Raising a lower bound a few operators at a time: 6 electrons in 6 orbitals of the molecule [OH][Ge]([OH])([OH])[OH]

The molecule GeH₄O₄ (SMILES [OH][Ge]([OH])([OH])[OH], with its heavy atoms numbered from the left). Bond lengths in Å: Ge–O4, Ge–O5 1.72. We keep 6 electrons in 6 localized RHF/def2-SVP orbitals, and freeze the other 62. Filled in the mean field: 1 = σ(Ge–O4), 2 = σ(Ge–O5), 3 = p(O3). Empty: 4 = s(Ge), 5 = σ*(Ge–O4), 6 = σ*(Ge–O5).

Let a_p and b_p remove an up and a down electron from orbital p, and E_pq = a_p†a_q + b_p†b_q. Then H = Σ h_pq E_pq + ½ Σ (pq|rs) (E_pq E_rs − δ_qr E_ps) is defined by these rounded integrals, with h_pq = h_qp and (pq|rs) = (qp|rs) = (rs|pq). Any others are set to zero. That can drop small repulsion integrals, apart from their mean field, which we add to h. With that and the rounding, this H is only a model of the active space. Energies are in millihartree.
h11 = −2692, h22 = −2689, h33 = −2133, h44 = −1694, h55 = −1513, h66 = −1508, h12 = −37, h13 = 14, h14 = 24, h15 = 35, h16 = −29, h23 = 5, h24 = 23, h25 = −29, h26 = 32, h34 = 26, h35 = −29, h36 = −21, h45 = −95, h46 = −91, h56 = 1
(11|11) = 809, (11|22) = 255, (11|33) = 221, (11|44) = 379, (11|55) = 398, (11|66) = 331, (22|22) = 809, (22|33) = 219, (22|44) = 379, (22|55) = 331, (22|66) = 398, (33|33) = 726, (33|44) = 319, (33|55) = 286, (33|66) = 279, (44|44) = 390, (44|55) = 357, (44|66) = 357, (55|55) = 363, (55|66) = 322, (66|66) = 363
(14|14) = 55, (15|15) = 62, (16|16) = 12, (24|24) = 55, (25|25) = 12, (26|26) = 62, (34|34) = 8, (35|35) = 16, (36|36) = 8, (45|45) = 72, (46|46) = 72, (56|56) = 17
(11|12) = −5, (11|13) = 6, (11|14) = −112, (11|15) = −105, (11|16) = 18, (11|24) = 27, (11|25) = 19, (11|26) = 24, (11|34) = −9, (11|35) = −12, (11|36) = −3, (11|45) = 140, (11|46) = −28, (11|56) = −14, (22|12) = −5, (22|14) = 27, (22|15) = 24, (22|16) = 19, (22|23) = 3, (22|24) = −112, (22|25) = 18, (22|26) = −105, (22|34) = −4, (22|35) = −9, (22|36) = −7, (22|45) = −28, (22|46) = 140, (22|56) = −14, (33|14) = 19, (33|15) = 11, (33|16) = −11, (33|24) = 20, (33|25) = −11, (33|26) = 12, (33|34) = −4, (33|35) = 68, (33|36) = 43, (33|45) = −45, (33|46) = −46, (33|56) = 13, (44|14) = 4, (44|24) = 4, (55|14) = −12, (55|15) = −11, (55|16) = 4, (55|24) = 16, (55|25) = −5, (55|26) = 12, (55|35) = −7, (55|56) = −3, (66|14) = 16, (66|15) = 12, (66|16) = −5, (66|24) = −12, (66|25) = 4, (66|26) = −11, (66|35) = −4, (66|36) = −5, (66|56) = −3
(12|14) = 5, (12|15) = 6, (12|24) = 5, (12|26) = 6, (12|56) = 3, (13|14) = −3, (13|15) = −3, (14|15) = 57, (14|16) = −10, (14|45) = −27, (14|46) = 5, (14|56) = 6, (15|16) = −10, (15|26) = 3, (15|45) = −24, (15|46) = 8, (15|56) = 6, (16|25) = 4, (16|45) = 8, (16|46) = 16, (16|56) = 4, (24|25) = −10, (24|26) = 57, (24|45) = 5, (24|46) = −27, (24|56) = 6, (25|26) = −10, (25|45) = 16, (25|46) = 8, (25|56) = 4, (26|45) = 8, (26|46) = −24, (26|56) = 6, (34|35) = −4, (34|36) = −4, (34|45) = −5, (34|46) = −3, (35|36) = 9, (35|45) = −3, (35|46) = −5

E₀ is the lowest energy of this finite-basis H for 6 electrons with total spin 0. ⟨H⟩ is linear in the moments γ_pq = ⟨E_pq⟩ and Γ(pq|rs) = ⟨E_pq E_rs⟩ − δ_qr γ_ps, the spin-free one- and two-electron reduced density matrices (RDMs). As H is real, we can take the state to be real, with γ_pq = γ_qp and Γ(pq|rs) = Γ(rs|pq) = Γ(qp|sr). Minimizing ⟨H⟩ over all values of the moments that meet a chosen set of necessary conditions is a semidefinite program, and gives a lower bound (the variational 2-RDM method, or bootstrap).

Our operators are the excitations E_pq, the triplet excitations M_pq = √6 b_p†a_q, the singlet pairs S_pq = b_q a_p + b_p a_q, the triplet pairs T_pq = √6 a_q a_p, the hole pairs S† and T†, and c_p = √2 a_p and c†. The square roots only clear fractions. Averaging a state over all directions of its spin leaves γ and Γ unchanged, so we always do so, for trial states too. Then γ and Γ determine the averages of our operators' products. Normal ordering gives
⟨S_pq†S_rs⟩ = Γ(pr|qs) + Γ(ps|qr)
For holes, add 2δ_pq w_rs + 2δ_rs w_pq − δ_ps w_rq − δ_rq w_ps to each Γ(pq|rs), where w = δ − γ.

The N-representability conditions that we impose are:
- Sum rules, two for the number of electrons and one for the total spin: Σ γ_pp = 6, Σ_r Γ(pq|rr) = 5γ_pq and Σ_r Γ(pr|rq) = −γ_pq.
- Box bounds: 0 ≤ γ_pp ≤ 2, 0 ≤ Γ(pp|qq) ≤ 4, and any other γ is within ±1 and Γ within ±2.
- ⟨A†A⟩ ≥ 0 for each single operator A above.
- The square O†O has ⟨O†O⟩ ≥ 0 for every real combination O of the operators in a chosen basis, so that their moment matrix ⟨A†B⟩ is positive semidefinite. It has a block for each type of operator, and the constant 1 counts as type E. Complete blocks give the P (S, T), Q (S†, T†) and G (E, M) conditions.

This H is small enough to diagonalize, so we do that first. To make a trial state, we take the main kets of the exact lowest state, and optimize and round their amplitudes. This trial state, which we don't normalize, gives an upper bound. In its kets, pq creates the singlet pair a_p†b_q† + a_q†b_p†, and pp creates a_p†b_p†.
ψ = 1000|11 22 33⟩ − 30|11 33 66⟩ − 30|22 33 55⟩ − 29|11 33 46⟩ − 29|22 33 44⟩ − 29|22 33 45⟩ − 28|11 33 44⟩ − 9|11 22 55⟩ + 6|14 22 33⟩ − 5|11 22 44⟩ − 5|11 22 56⟩ − 5|11 22 66⟩ + 5|11 26 33⟩ + 5|11 33 45⟩ + 5|11 33 56⟩ + 5|22 33 46⟩ + 5|22 33 56⟩ − 4|11 22 36⟩ + 4|11 24 33⟩ − 4|11 33 55⟩ + 4|15 22 33⟩ − 4|22 33 66⟩ + 3|11 22 34⟩ + 3|11 22 45⟩ + 3|11 22 46⟩ + 2|12 33 56⟩ − |12 33 44⟩ − |33 44 56⟩ + |33 45 66⟩ + |33 46 55⟩
Its energy is U ≈ −9918.465, and its correlation energy, counted from its first ket, is 14.5. The orbitals hold 1.99, 1.99, 2.00, 0.01, 0.00 and 0.00 electrons, each rounded separately. By the gap we mean U minus the lower bound, and by a gain or loss a rise or fall of the lower bound. We also solve with complete blocks beforehand, and use that bound and E₀ to judge our progress and decide when to stop.

We start with these operators in the basis:
Complete blocks: E, M
The bound is then −9921.332.

At each step we look for single operators or small groups that would rule out the current minimizer, and shortlist them, mainly by cheap estimates that use ψ. We try each candidate by solving again, and keep the one that raises the bound most per operator. Those that we show or work through are picked afterwards: the winner, and a sample that favours large gains and violations. Choices are made before rounding, and ties or very near ties are broken arbitrarily. Gains, losses and computed bounds follow from the rounded gaps, so a very small gain or loss shows as zero. Moments, matrix entries, weights and other diagnostics are each rounded from unrounded values, so they can disagree in the last digits, or show as zero when small. Numbers are computed in floating point unless they are called proved. Proved bounds are rounded outwards, and the windows between them come from the printed numbers, as do percentages. By the minimizer we mean the optimal moments, taken near their analytic centre if they aren't unique.

In tables, O combines the new operators, and perhaps some already in the basis, so that its square has a negative average at the minimizer.

Steps 1 and 2, showing only what we keep:
step | gap | add | O | ⟨O†O⟩ | in ψ | gain
1 | 2.867 | S11, S22, S55, S66 | S55 + S66 + 0.1 S11 + 0.1 S22 | −0.062 | 0.036 | 0.842
2 | 2.025 | S33 | S55 + S66 + 0.1 S33 + 0.06 S11 + 0.06 S22 | −0.016 | 0.035 | 0.237

The dual solution is a certificate: it writes ⟨H⟩ as the bound plus nonnegative terms, such as weighted squares. A term's slack is its value in ψ, so the slacks add up to the gap and show where the bound, or ψ, falls short. In a tight certificate, an operator's square can therefore have a large weight only if the operator nearly annihilates ψ. A certificate's split into squares isn't unique, so squares that we quote in different places can come from different splits.

Step 3. The gap is 1.788. We try 21 candidates, and show 6.
(a) The minimizer has Γ(33|33) = 1.991 (1.999 in ψ) and Γ(34|34) = −0.07 (−0.01 in ψ; coefficient 8 in ⟨H⟩, counting every term with this moment). For A = S33† and B = S44†,
⟨A†A⟩ = 4 − 4γ33 + 2Γ(33|33) = 0
⟨A†B⟩ = 2Γ(34|34) = −0.14, ⟨B†B⟩ = 4 − 4γ44 + 2Γ(44|44) = 3.98
So O = A + 0.03B has ⟨O†O⟩ = −0.0048, against 0.0033 in ψ.
Adding S33† and S44† gains 0.140.
(b) The minimizer has Γ(16|16) = −0.066 (−0.01 in ψ; coefficient 12 in ⟨H⟩), Γ(14|15) = −0.075 (−0.058 in ψ; coefficient 114 in ⟨H⟩), Γ(45|54) = −0.0020 (0.002 in ψ; coefficient 72 in ⟨H⟩), Γ(11|11) = 1.99, Γ(44|55) = 0.0072, Γ(46|56) = −0.0008 and Γ(66|66) = 0.0046. For O = S45 + 0.7 S66 + 0.06 S11,
⟨O†O⟩ = [Γ(44|55) + Γ(45|54)] + 0.98Γ(66|66) + 0.0072Γ(11|11) + 2.8Γ(46|56) + 0.24Γ(14|15) + 0.168Γ(16|16) = 0.0052 + 0.0045 + 0.0143 − 0.0022 − 0.0180 − 0.0111 = −0.0073, against 0.0042 in ψ.
Adding S45 gains 0.199.
(c) The minimizer has Γ(25|25) = −0.063 (−0.01 in ψ; coefficient 12 in ⟨H⟩), Γ(46|64) = −0.0020 (0.002 in ψ; coefficient 72 in ⟨H⟩), Γ(24|26) = −0.072 (−0.058 in ψ; coefficient 114 in ⟨H⟩), Γ(22|22) = 1.99, Γ(44|66) = 0.0068, Γ(45|65) = −0.0006 and Γ(55|55) = 0.0046. For O = S46 + 0.6 S55 + 0.06 S22,
⟨O†O⟩ = [Γ(44|66) + Γ(46|64)] + 0.72Γ(55|55) + 0.0072Γ(22|22) + 2.4Γ(45|65) + 0.24Γ(24|26) + 0.144Γ(25|25) = 0.0048 + 0.0033 + 0.0143 − 0.0014 − 0.0173 − 0.0091 = −0.0054, against 0.0040 in ψ.
Adding S46 gains 0.137.
Gains from other candidates: S15 → 0.013; S44 → 0.060; S33† and S56† → 0.090.
We keep S45, which takes a singlet pair from s(Ge) and σ*(Ge–O4). Since S45 takes an electron from the nearly empty σ*(Ge–O4), it nearly annihilates ψ, and its square averages to only 0.0035 there. The new certificate has S45 in the square of S55 + 0.76 S66 + 0.67 S45 + 0.07 S11 + …, with weight 39.

Step 4. The gap is 1.589. We try 20 candidates, and show 7.
Terms with most slack, taking at most one from each block: the square of E11 + 0.47 E45 + 0.41 E55 − 1.95 + … with weight 443 has 0.30; the square of M35 + 0.85 M36 − 0.66 M34 + 0.35 M55 + … with weight 47 has 0.14; the square of S55 + 0.76 S66 + 0.67 S45 + 0.07 S11 + … with weight 39 has 0.08.
The minimizer has Γ(25|25) = −0.05 (−0.01 in ψ; coefficient 12 in ⟨H⟩) and Γ(24|26) = −0.074 (−0.058 in ψ; coefficient 114 in ⟨H⟩). For A = S46, B = S55, C = S22 and D = S11,
⟨A†A⟩ = Γ(44|66) + Γ(46|64) = 0.0047
⟨A†B⟩ = 2Γ(45|65) = −0.0007, ⟨B†B⟩ = 2Γ(55|55) = 0.009
⟨A†C⟩ = 2Γ(24|26) = −0.148, ⟨B†C⟩ = 2Γ(25|25) = −0.096, ⟨C†C⟩ = 2Γ(22|22) = 3.98
⟨A†D⟩ = 2Γ(14|16) = −0.025, ⟨B†D⟩ = 2Γ(15|15) = −0.13, ⟨C†D⟩ = 2Γ(12|12) = 0.00, ⟨D†D⟩ = 2Γ(11|11) = 3.98
So O = A + 0.7B + 0.05C + 0.03D has ⟨O†O⟩ = −0.0068, against 0.0022 in ψ.
Adding S46 gains 0.094.
Other candidates:
add | O | ⟨O†O⟩ | in ψ | gain
S15 | S15 + 0.8 S66 + 0.6 S55 + 0.03 S11 + 0.03 S22 | −0.0014 | 0.0014 | 0.017
S26 | S26 + 0.9 S55 + 0.03 S11 + 0.02 S22 + 0.02 S33 | −0.0021 | 0.0027 | 0.025
S44 | S44 + 0.8 S55 + 0.06 S11 + 0.05 S33 + 0.04 S22 | −0.0078 | 0.0063 | 0.089
S44, S46, S56 | S46 + 0.8 S55 + 0.4 S44 + 0.1 S56 + 0.06 S22 + 0.04 S11 | −0.010 | 0.0018 | 0.342
S56 | S56 + 0.5 S55 + 0.03 S33 + 0.01 S22 | −0.0015 | 0.0028 | 0.089
S33†, S44† | S33† + 0.03 S44† | −0.0042 | 0.0033 | 0.150
We keep S44, S46 and S56. Since S44 takes an electron from the nearly empty s(Ge), it nearly annihilates ψ, and its square averages to only 0.0066 there. The new certificate has S44 in the square of S55 + 0.9 S56 + 0.58 S66 + 0.55 S44 + 0.04 S33 + …, with weight 57, and its cross terms with S44 supply 5.3 of the coefficient 8 of Γ(34|34) in ⟨H⟩.

Step 5. The gap is 1.247. We try 16 candidates, and show 7.
The minimizer has Γ(12|56) = −0.0021 (−0.0001 in ψ; coefficient 6 in ⟨H⟩) and Γ(25|65) = −0.0013 (0.0000 in ψ; coefficient 8 in ⟨H⟩). For A = S26, B = S15, C = S55 and D = S12,
⟨A†A⟩ = Γ(22|66) + Γ(26|62) = 0.0008
⟨A†B⟩ = Γ(12|56) + Γ(16|52) = −0.00098, ⟨B†B⟩ = Γ(11|55) + Γ(15|51) = 0.0010
⟨A†C⟩ = 2Γ(25|65) = −0.0026, ⟨B†C⟩ = 2Γ(15|55) = −0.0007, ⟨C†C⟩ = 2Γ(55|55) = 0.0069
⟨A†D⟩ = Γ(12|26) + Γ(16|22) = 0.000, ⟨B†D⟩ = Γ(11|25) + Γ(12|51) = 0.000, ⟨C†D⟩ = 2Γ(15|25) = −0.03, ⟨D†D⟩ = Γ(11|22) + Γ(12|21) = 1.99
So O = A + 0.7B + 0.4C + 0.01D has ⟨O†O⟩ = −0.0015, against 0.0011 in ψ.
Adding S12, S15 and S26 gains 0.198, and separately they gain 0.116, 0.025 and 0.041.
Other candidates:
add | O | ⟨O†O⟩ | in ψ | gain
S12 | S56 + 0.8 S55 − 0.6 S45 + 0.04 S12 + 0.03 S33 | −0.0019 | 0.0036 | 0.116
S24 | S55 + 0.8 S24 − 0.6 S46 + 0.5 S44 + 0.04 S11 + 0.03 S33 | −0.0013 | 0.0037 | 0.026
S25 | S45 + 0.2 S55 − 0.1 S25 + 0.08 S44 + 0.04 S11 + 0.007 S33 | −0.000030 | 0.00033 | 0.008
S26 | S26 + 0.8 S55 + 0.02 S11 + 0.02 S33 | −0.0019 | 0.0010 | 0.041
S33†, S44† | S33† + 0.02 S44† | −0.0017 | 0.0017 | 0.066
S33†, S44†, S55† | S33† + 0.02 S44† + 0.02 S55† | −0.0030 | 0.0018 | 0.134
We keep S12, which takes a singlet pair from σ(Ge–O4) and σ(Ge–O5).

Step 6. The gap is 1.131. We try 14 candidates, and show 8.
Slack in each block or other part of the certificate, leaving out any that rounds to zero: single operators 0.06, E 0.51, M 0.37, S 0.19.
Terms with most slack: the square of E11 + 0.6 E45 − 0.44 E22 − 1.12 + … with weight 305 has 0.23; the square of M45 + 0.81 M46 + 0.71 M55 + 0.51 M66 + … with weight 26 has 0.22.
(a) The minimizer has Γ(25|65) = −0.0015 (0.0000 in ψ; coefficient 8 in ⟨H⟩). For A = S26, B = S55, C = S11 and D = S33,
⟨A†A⟩ = Γ(22|66) + Γ(26|62) = 0.0010
⟨A†B⟩ = 2Γ(25|65) = −0.0030, ⟨B†B⟩ = 2Γ(55|55) = 0.0067
⟨A†C⟩ = 2Γ(12|16) = −0.001, ⟨B†C⟩ = 2Γ(15|15) = −0.118, ⟨C†C⟩ = 2Γ(11|11) = 3.98
⟨A†D⟩ = 2Γ(23|63) = −0.002, ⟨B†D⟩ = 2Γ(35|35) = −0.073, ⟨C†D⟩ = 2Γ(13|13) = 0.00, ⟨D†D⟩ = 2Γ(33|33) = 3.98
So O = A + 0.9B + 0.03C + 0.02D has ⟨O†O⟩ = −0.0029, against 0.00092 in ψ.
Adding S26 gains 0.049.
(b) The minimizer has Γ(16|56) = −0.0011 (0.0000 in ψ; coefficient 8 in ⟨H⟩). For A = S15, B = S66 and C = S22,
⟨A†A⟩ = Γ(11|55) + Γ(15|51) = 0.0011
⟨A†B⟩ = 2Γ(16|56) = −0.0022, ⟨B†B⟩ = 2Γ(66|66) = 0.0050
⟨A†C⟩ = 2Γ(12|52) = −0.001, ⟨B†C⟩ = 2Γ(26|26) = −0.116, ⟨C†C⟩ = 2Γ(22|22) = 3.98
So O = A + 0.9B + 0.03C has ⟨O†O⟩ = −0.0016, against 0.00049 in ψ.
Adding S15 gains 0.031.
Gains from other candidates: S14 → 0.016; S14, S24 and S26 → 0.073; S16 → 0.010; S24 → 0.025; S34 → 0.005; S33†, S44† and S55† → 0.142.
We keep S26, which takes a singlet pair from σ(Ge–O5) and σ*(Ge–O5). The new certificate has S26 in the square of S55 + 0.8 S45 + 0.75 S56 + 0.29 S26 + …, with weight 38.

Step 7. The gap is 1.082. We try 15 candidates, and show 9.
The off-diagonal moments that lower the minimizer's energy most, relative to ψ, are Γ(24|26) = −0.067 (−0.058 in ψ; coefficient 114 in ⟨H⟩), Γ(33|35) = −0.006 (0.000 in ψ; coefficient 136 in ⟨H⟩) and Γ(14|15) = −0.063 (−0.058 in ψ; coefficient 114 in ⟨H⟩).
add | O | ⟨O†O⟩ | in ψ | gain
S14 | S66 + 0.6 S14 − 0.5 S45 + 0.03 S22 | −0.00074 | 0.0022 | 0.012
S14, S15, S16 | S66 + 0.7 S14 + 0.6 S15 − 0.5 S16 + 0.03 S22 | −0.0038 | 0.00023 | 0.048
S14, S16 | S66 + 0.9 S14 − 0.8 S16 + 0.03 S22 | −0.0031 | 0.00048 | 0.041
S15 | S15 + S66 − 0.4 S45 + 0.03 S22 | −0.0022 | 0.0011 | 0.033
S16 | S45 + 0.6 S66 + 0.4 S46 − 0.3 S16 + 0.04 S11 + 0.027 S22 | −0.00014 | 0.00082 | 0.012
S24 | S55 + 0.8 S56 + 0.7 S24 + 0.5 S26 + 0.03 S33 + 0.02 S11 | −0.0011 | 0.0027 | 0.013
S34 | S46 + 0.5 S66 + 0.4 S55 + 0.2 S34 + 0.053 S22 + 0.02 S11 | −0.00011 | 0.0010 | 0.004
S33†, S35†, S44† | S33† + 0.3 S35† + 0.02 S44† | −0.0022 | 0.0016 | 0.085
S33†, S44† | S33† + 0.02 S44† | −0.0016 | 0.0017 | 0.067
We keep S33† and S44†. The new certificate has S44† in the square of S33† + 0.012 S44†, with weight 72, and its cross terms with S44† supply 3.4 of the coefficient 8 of Γ(34|34) in ⟨H⟩.

Step 8. The gap is 1.015. We try 31 candidates, and show 8.
(a) For A = S33† and B = S55†,
⟨A†A⟩ = 4 − 4γ33 + 2Γ(33|33) = 0.0006
⟨A†B⟩ = 2Γ(35|35) = −0.085, ⟨B†B⟩ = 4 − 4γ55 + 2Γ(55|55) = 3.99
So O = A + 0.02B has ⟨O†O⟩ = −0.0012, against 0.0010 in ψ.
Adding S55† gains 0.071.
(b) The minimizer has Γ(16|56) = −0.0010 (0.0000 in ψ; coefficient 8 in ⟨H⟩) and Γ(46|56) = 0.0007 (−0.0001 in ψ; coefficient 0 in ⟨H⟩). For A = S15, B = S66, C = S45 and D = S22,
⟨A†A⟩ = Γ(11|55) + Γ(15|51) = 0.0011
⟨A†B⟩ = 2Γ(16|56) = −0.00209, ⟨B†B⟩ = 2Γ(66|66) = 0.0047
⟨A†C⟩ = Γ(14|55) + Γ(15|54) = 0.0001, ⟨B†C⟩ = 2Γ(46|56) = 0.0014, ⟨C†C⟩ = Γ(44|55) + Γ(45|54) = 0.004
⟨A†D⟩ = 2Γ(12|52) = −0.001, ⟨B†D⟩ = 2Γ(26|26) = −0.111, ⟨C†D⟩ = 2Γ(24|25) = 0.016, ⟨D†D⟩ = 2Γ(22|22) = 3.98
So O = A + B − 0.4C + 0.03D has ⟨O†O⟩ = −0.0025, against 0.0011 in ψ.
Adding S15 gains 0.033.
(c) The minimizer has Γ(33|35) = −0.006 (0.000 in ψ; coefficient 136 in ⟨H⟩). For A = S33† and B = S35†,
⟨A†A⟩ = 4 − 4γ33 + 2Γ(33|33) = 0.00055
⟨A†B⟩ = −2γ35 + 2Γ(33|35) = −0.00133, ⟨B†B⟩ = 2 − γ33 − γ55 + Γ(33|55) + Γ(35|53) = 0.0023
So O = A + 0.5B has ⟨O†O⟩ = −0.00021, against 0.00081 in ψ.
Adding S35† gains 0.018.
Gains from other candidates: S14 → 0.010; S14 and S16 → 0.038; S22† → 0.001; T14†, T15† and T24† → 0.042; T14†, T15† and T26† → 0.037.
We keep S55†, which puts a singlet pair into σ*(Ge–O4). To see why S33† and S55† go together, note that S33†|11 22 55⟩ = S55†|11 22 33⟩. These kets have amplitudes −9 and 1000 in ψ, so they cancel in S33† + 0.009 S55†. Its square averages to 0.00054 in ψ, against 0.00086 for S33† alone. The new certificate has S55† in the square of S33† + 0.011 S55† + …, with weight 77, and its cross terms with S55† supply 3.2 of the coefficient 16 of Γ(35|35) in ⟨H⟩.

Step 9. The gap is 0.944. We try 30 candidates, and show 9.
add | O | ⟨O†O⟩ | in ψ | gain
S14, S15, S16 | S66 + 0.7 S14 + 0.7 S15 − 0.5 S16 + 0.03 S22 | −0.0047 | 0.00023 | 0.053
S15 | S15 + 0.9 S66 + 0.02 S22 | −0.0016 | 0.00064 | 0.038
S24 | S55 + S56 + 0.7 S24 + 0.6 S26 + 0.03 S33 + 0.02 S11 | −0.0010 | 0.0026 | 0.012
S34 | S66 + 0.84 S46 + 0.8 S55 + 0.3 S34 + 0.07 S22 + 0.037 S11 | −0.00022 | 0.0023 | 0.006
S11† | S33† + 0.2 S11† + 0.02 S44† + 0.02 S55† | −0.00030 | 0.00090 | 0.001
S12† | S33† + 0.5 S12† + 0.01 S44† + 0.01 S55† | −0.00068 | 0.00066 | 0.000
S16† | S33† − 0.2 S16† + 0.01 S44† + 0.01 S55† | −0.00024 | 0.00082 | 0.001
S56† | S33† + 0.04 S56† | −0.0015 | 0.0025 | 0.075
T14†, T15† | T14† + T15† | −0.0024 | 0.00091 | 0.018
We keep S56†, which puts a singlet pair into σ*(Ge–O4) and σ*(Ge–O5).

Step 10. The gap is 0.869. We try 30 candidates, and show 6.
add | O | ⟨O†O⟩ | in ψ | gain
S14, S15, S24 | S15 + 0.9 S66 + 0.5 S14 + 0.2 S24 + 0.03 S22 | −0.0035 | 0.00089 | 0.061
S15 | S15 + 0.8 S66 + 0.02 S22 | −0.0014 | 0.00050 | 0.040
S11†, S22†, S45†, S66† | S11† + 0.5 S22† + 0.06 S45† + 0.04 S44† + 0.04 S55† + 0.03 S66† | −0.0061 | 0.0021 | 0.164
S15† | S33† + 0.3 S15† + 0.02 S55† + 0.01 S44† + 0.01 S56† | −0.00023 | 0.0010 | 0.000
S35† | S33† + 0.6 S35† + 0.01 S44† + 0.01 S55† | −0.00091 | 0.00050 | 0.024
S66† | S33† + 0.015 S55† + 0.01 S44† + 0.01 S56† + 0.01 S66† | −0.00032 | 0.00049 | 0.012
We keep S11†, S22†, S45† and S66†.

Step 11. The gap is 0.705. We try 29 candidates, and show 8.
add | O | ⟨O†O⟩ | in ψ | gain
S14 | S46 + 0.8 S66 + 0.7 S14 + 0.2 S55 + 0.06 S22 | −0.00066 | 0.0019 | 0.004
S15 | S15 + 0.8 S66 + 0.02 S22 | −0.0026 | 0.00050 | 0.041
S24 | S26 + S56 + 0.9 S55 + 0.7 S24 − 0.7 S45 + 0.02 S33 | −0.00037 | 0.0012 | 0.004
S12† | S33† − 0.4 S11† + 0.4 S12† − 0.03 S45† + 0.02 S56† | −0.00027 | 0.00033 | 0.002
S26† | S11† + 0.5 S26† + 0.06 S45† + 0.03 S44† + 0.03 S55† + 0.01 S66† | −0.0010 | 0.0013 | 0.004
S46† | S33† − 0.7 S22† − 0.06 S46† | −0.0027 | 0.0030 | 0.169
T14, T15, T26 | T15 + 0.8 T26 + 0.3 T14 | −0.0023 | 0.0011 | 0.006
T24†, T26† | T24† + T26† | −0.0014 | 0.00089 | 0.011
We keep S46†, which puts a singlet pair into s(Ge) and σ*(Ge–O5). Note that S22†|11 33 46⟩ = 2 S46†|11 22 33⟩. These kets have amplitudes −29 and 1000 in ψ, so they cancel in S22† + 0.058 S46†. Its square averages to 0.0072 in ψ, against 0.014 for S22† alone. The new certificate has S46† in the square of S22† − 0.18 S11† − 0.09 S33† + 0.06 S46† + …, with weight 207, and its cross terms with S46† supply 52 of the coefficient 114 of Γ(24|26) in ⟨H⟩.

With 20 operators added, the bound is −9919.001 and the gap is 0.536. We stop here, because little is left to gain in this way.

Gains from completing one block: S → 0.083; S† → 0.042; T → 0.016; T† → 0.018.
Completing every block, which gives all of P, Q and G, would leave a gap of 0.394. Adding the T1 and T2 conditions as well, ⟨O†O + OO†⟩ ≥ 0 for every cubic O, would leave 0.061.

To see which of the first 10 choices still matter, we take each out of the final basis in turn:
operators | gain when added | loss if removed now
S11, S22, S55, S66 | 0.842 | 0.206
S33 | 0.237 | 0.105
S45 | 0.199 | 0.048
S44, S46, S56 | 0.342 | 0.126
S12 | 0.116 | 0.079
S26 | 0.049 | 0.049
S33†, S44† | 0.067 | 0.545
S55† | 0.071 | 0.346
S56† | 0.075 | 0.172
S11†, S22†, S45†, S66† | 0.164 | 0.314

Call an orbital full if it holds over 1.5 electrons in ψ, empty if under 0.5, and otherwise half-full. This is what the bound loses when a whole class of operators is taken out of the basis, leaving aside the constant and any linear operators:
block | takes electrons from | puts them into | operators | loss
E | full | full | 9 | 28.74
E | empty | full | 9 | 0.474
E | full | empty | 9 | 0.255
E | empty | empty | 9 | 17.76
M | full | full | 9 | 0.241
M | empty | full | 9 | 0.884
M | full | empty | 9 | 0.449
M | empty | empty | 9 | 0.511
S | full, full | – | 4 | 0.192
S | empty, full | – | 1 | 0.049
S | empty, empty | – | 6 | 0.206
S† | – | full, full | 3 | 0.546
S† | – | empty, empty | 6 | 0.546

A cheaper search takes the candidate with the highest score per operator at each step, without trying the others. Let −v be the lowest eigenvalue that the candidate's block would have at the minimizer, and s the average in ψ of that eigenvector's square. To offset the factors √6, we divide the violations in blocks M, T and T† by 3 before comparing them. From the same start, each score picks up to 13 operators, and stops sooner if it finds no candidate that fits. These are its picks, and the gap after each:
By the violation v: S11, S22, S55 and S66 → 2.025; S33 → 1.788; S45 → 1.589; S46 → 1.495; S44 → 1.385; S56 → 1.247; S12 → 1.131; S26 → 1.082; S15 → 1.049; S24 → 1.035.
By the relative violation v/(v + s): T14† and T15† → 2.847; T24† and T26† → 2.721; S22 and S66 → 2.691; S44 → 2.630; S11 → 2.208; S55 → 1.853; S45 → 1.638; S46 → 1.475; S15 → 1.449; S26 → 1.427.
By their product v²/(v + s): S11, S22, S55 and S66 → 2.025; S33 → 1.788; S45 → 1.589; S46 → 1.495; S44 → 1.385; S56 → 1.247; S26 → 1.206; S12 → 1.082; S15 → 1.049; S14 → 1.039.
The search above left 1.015 after 13 operators.

The sum-of-squares certificate for the conditions that we chose, rounded to rational numbers and verified in exact arithmetic, proves E₀ ≥ −9919.002. These are some of its main squares:
weight | operator | slack
296 | E22 + 0.57 E66 + 0.56 E46 − 2.52 + … | 0.06
249 | S11† + 0.06 S45† + 0.03 S55† + 0.03 S44† + … | 0.01
235 | E11 + 0.61 E45 + 0.49 E55 − 2 + … | 0.06
215 | S22† + 0.06 S46† + 0.03 S66† + 0.03 S44† + … | 0.01
72 | M26 + 0.71 M24 + 0.26 M46 + 0.24 M66 + … | 0.04
28 | M15 + 0.8 M14 − 0.52 M66 − 0.41 M16 + … | 0.03
Note that S11†|22 33 45⟩ = 2 S45†|11 22 33⟩. These kets have amplitudes −29 and 1000 in ψ, so they cancel in S11† + 0.058 S45†. Its square averages to 0.0074 in ψ, against 0.014 for S11† alone.

With the trial state, we have proved −9919.002 ≤ E₀ ≤ −9918.464, a window of 0.538, or 3.7% of ψ's correlation energy. Our earlier diagonalization gave E₀ ≈ −9918.524, so the lower bound is off by 0.478 and the upper by 0.060.